Testing a local energy with a kink for a linear-plus-quadratic potential on the line

A particle on the line has H = −d²/dx² + V with V = 4x² − |x|/4 (ħ²/2m = 1). E₀ is its lowest energy. It is claimed that ξ = exp(|x|/4 − x²) has Hξ/ξ ≥ C = 31/16 for x ≠ 0, and hence that E₀ ≥ C. Check the argument and its conclusion.

Bounds are rounded outwards (lower ones down, upper ones up). Gaps and percentages come from the rounded numbers as printed.

The ground state has no node, so work among even states. By symmetry all formulas are written for x > 0.

With W = −ξ′/ξ = 2x − 1/4 and U = V + W′ − W²,
  W′ = 2 and W² = 4x² − x + 1/16
  U = 3x/4 + 31/16
  U − 31/16 = 3x/4 ≥ 0
so the premise is right. But W jumps from 1/4 to −1/4 at the origin, which adds −(1/2)δ(x) to U. The argument proves only H + (1/2)δ(x) ≥ 31/16.

The state ψ = e^(−a²x²/2) has ⟨xⁿ⁺²⟩/⟨xⁿ⟩ = (n + 1)/(2a²) and ⟨x⟩ = 1/(√π·a), and kinetic energy a²/2. So ⟨H⟩ = a²/2 + 2/a² − 1/(4√π·a), which has a minimum near a = 1.40, and a = 4/3 gives E₀ ≤ 8/9 + 9/8 − 3/(16√π) < 1.9082. That is less than C, so the conclusion is false.

A valid lower bound. For real W(x), integrating ‖ψ′ + Wψ‖² by parts gives H = A†A + U, with A = d/dx + W and U = V + W′ − W² (W(0) = 0 leaves no boundary term). As A†A ≥ 0, E₀ ≥ inf U, and a number lies under U if the difference can be written with no negative term. With W = ax, U = (4 − a²)x² − x/4 + a, and inf U is largest near a = 1.94. For W = 31x/16,
  W′ = 31/16 and W² = 961x²/256
  U = 63x²/256 − x/4 + 31/16
  U − 1889/1008 = 63x²/256 − x/4 + 4/63 = (63/256)(x − 32/63)² ≥ 0
so E₀ ≥ 1889/1008 > 1.8740.

So 1.8740 ≤ E₀ ≤ 1.9082, a gap of 1.8% of the zero-point energy (1.90). Numerically (uncertified) E₀ ≈ 1.89960. On the same scale the lower bound misses it by 1.3%, and the upper by 0.45%. C = 1.9375 lies above the numerical E₀ by 2.0% of that scale.